A four-state model of the dipole moment μ_z of 2-methylfuran, bounded by hand

2-Methylfuran, C₅H₆O, has the SMILES Cc1ccco1, whose order numbers its heavy atoms. Its heavy atoms are held planar, with these (x, y, z) in Å and their images under x → −x: C1 (0, −0.20, 1.91), C2 (0, −0.05, 0.43), C3 (0, 1.03, −0.42), C4 (0, 0.50, −1.75), C5 (0, −0.85, −1.63), O6 (0, −1.21, −0.31), H on C1 (0.88, −0.74, 2.26), H on C1 (0, 0.79, 2.38). The other hydrogens lie on the outer bisectors, with C–H = 1.09 Å. π means odd in x. Take the Coulomb Hamiltonian Ĥ of 8 π electrons (36 more are frozen) in 7 orbitals: π₁² π₂² π₃² π₄² of Hartree–Fock (RHF) in cc-pVDZ, and the 3 virtual π combinations closest to the STO-3G space. A is the dipole moment μ_z, Σqz over all charges q, about the centre of nuclear charge (in D).

Keep only the RHF determinant Φ and the normalized parts π₄² → π₅² of ĤΦ, π₄ → π₅ of AΦ and π₃ π₄ → π₅ π₆ of ĤΦ. In that order, rounding defines a finite model. With rows separated by semicolons, the energy above Φ's, in 0.01 Eh, is
H = [0, 8, 0, 10; 8, 61, −1, −11; 0, −1, 36, 0; 10, −11, 0, 86],
and A = 0.209 + 0.1B, with
B = [0, 0, 40, 0; 0, −13, 40, 0; 40, 40, −6, 3; 0, 0, 3, −2].
Enclose ⟨B⟩ in the lowest eigenvector ψ of H, whose eigenvalue is E₀. Bounds are rounded outwards.

The bounds on s² and 2sΔ, and the second proof's energy U, are rounded up before they are used. Widths and the percentage come from the printed numbers.

Without its first row and column, H has Gershgorin discs that start at 61 − 1 − 11 = 49, 36 − 1 = 35 and 86 − 11 = 75. By interlacing, its second eigenvalue is at least β = 35. The discs of B give −89 ≤ B ≤ 77. A trial vector with mean energy U and variance σ² is within an angle of ψ whose sine s obeys s² ≤ σ²/(σ² + (β − U)²). If B has mean b and variance Δ² in it, splitting ψ along and across it gives b − 2sΔ − s²(b + 89) ≤ ⟨B⟩ ≤ b + 2sΔ + s²(77 − b).

Φ itself has U = b = 0, σ² = 8² + 10² = 164 and Δ² = 40² = 1600. So s² ≤ 164/(164 + 35²) ≈ 0.119, 2sΔ ≤ 27.6, and ⟨B⟩ lies in [−39, 37].

First-order perturbation theory gives (1, −8/61, 0/36, −10/86), and 20 times that rounds to v = (20, −3, 0, −2). Then v·v = 413, Hv = (−44, −1, 3, 61) and Bv = (0, 39, 674, 4), so U = −999/413 ≈ −2.41889, σ² = 5667/413 − U² ≈ 7.8705, b = −125/413 ≈ −0.303 and Δ² = 455813/413 − b² ≈ 1104. So s² ≤ 7.8705/(7.8705 + 37.419²) ≈ 0.00559, 2sΔ ≤ 4.97, and ⟨B⟩ lies in [−6, 6].

Correcting each entry but the first by its residual over H_ii − U gives (20, −3 + 8.3/63.4, −3/38.4, −2 − 56.2/88.4), and 5 times that rounds to v = (100, −14, 0, −13). Then v·v = 10365, Hv = (−242, 89, 14, 36) and Bv = (0, 182, 3401, 26), so U = −25914/10365 ≈ −2.500145, σ² = 67977/10365 − U² ≈ 0.30760, b = −2886/10365 ≈ −0.278 and Δ² = 11600601/10365 − b² ≈ 1119. So s² ≤ 0.30760/(0.30760 + 37.5²) ≈ 0.000219, 2sΔ ≤ 0.991, and ⟨B⟩ lies in [−1.3, 0.8].

A second proof needs no gap. If H + λB − L is positive, its mean in ψ gives λ⟨B⟩ ≥ L − E₀ ≥ L − U, with U = −2.5001 from the last v. Each L is just under the lowest eigenvalue of H + λB, found numerically, at the best of 12 round λ of each sign. For λ = 0.01 and L = −2.5138 that matrix is [2.5138, 8, 0.4, 10; 8, 63.3838, −0.6, −11; 0.4, −0.6, 38.4538, 0.03; 10, −11, 0.03, 88.4938]. Eliminating from the last row up, exactly but shown rounded, leaves [1.38378, 9.24302, 0.39661; 9.24302, 62.01647, −0.59627; 0.39661, −0.59627, 38.45379], then [1.37969, 9.24917; 9.24917, 62.00723], and finally 1.37969 − 9.24917²/62.00723 ≈ 5×10⁻⁵. All pivots are positive, so ⟨B⟩ ≥ (−2.5138 + 2.5001)/0.01 = −1.37.

For λ = −0.01 and L = −2.5026 that matrix is [2.5026, 8, −0.4, 10; 8, 63.6326, −1.4, −11; −0.4, −1.4, 38.5626, −0.03; 10, −11, −0.03, 88.5226]. Eliminating from the last row up, exactly but shown rounded, leaves [1.37294, 9.24262, −0.39661; 9.24262, 62.26572, −1.40373; −0.39661, −1.40373, 38.56259], then [1.36887, 9.22818; 9.22818, 62.21462], and finally 1.36887 − 9.22818²/62.21462 ≈ 7×10⁻⁵. All pivots are positive, so ⟨B⟩ ≤ (−2.5026 + 2.5001)/(−0.01) = 0.25.

The second proof's interval is 1.3 times narrower than the first proof's best. Together they put ⟨B⟩ in [−1.3, 0.25], and this model's ⟨A⟩ in [0.079, 0.234] D. Diagonalization (uncertified) gives E₀ = −2.5053, a second eigenvalue of 36.0 against β = 35, and ⟨B⟩ = −0.561, of whose size the width is 276%. With all ¹A′ states of these orbitals, ⟨A⟩ would be 0.13; the bounds cover neither the truncation nor the rounding.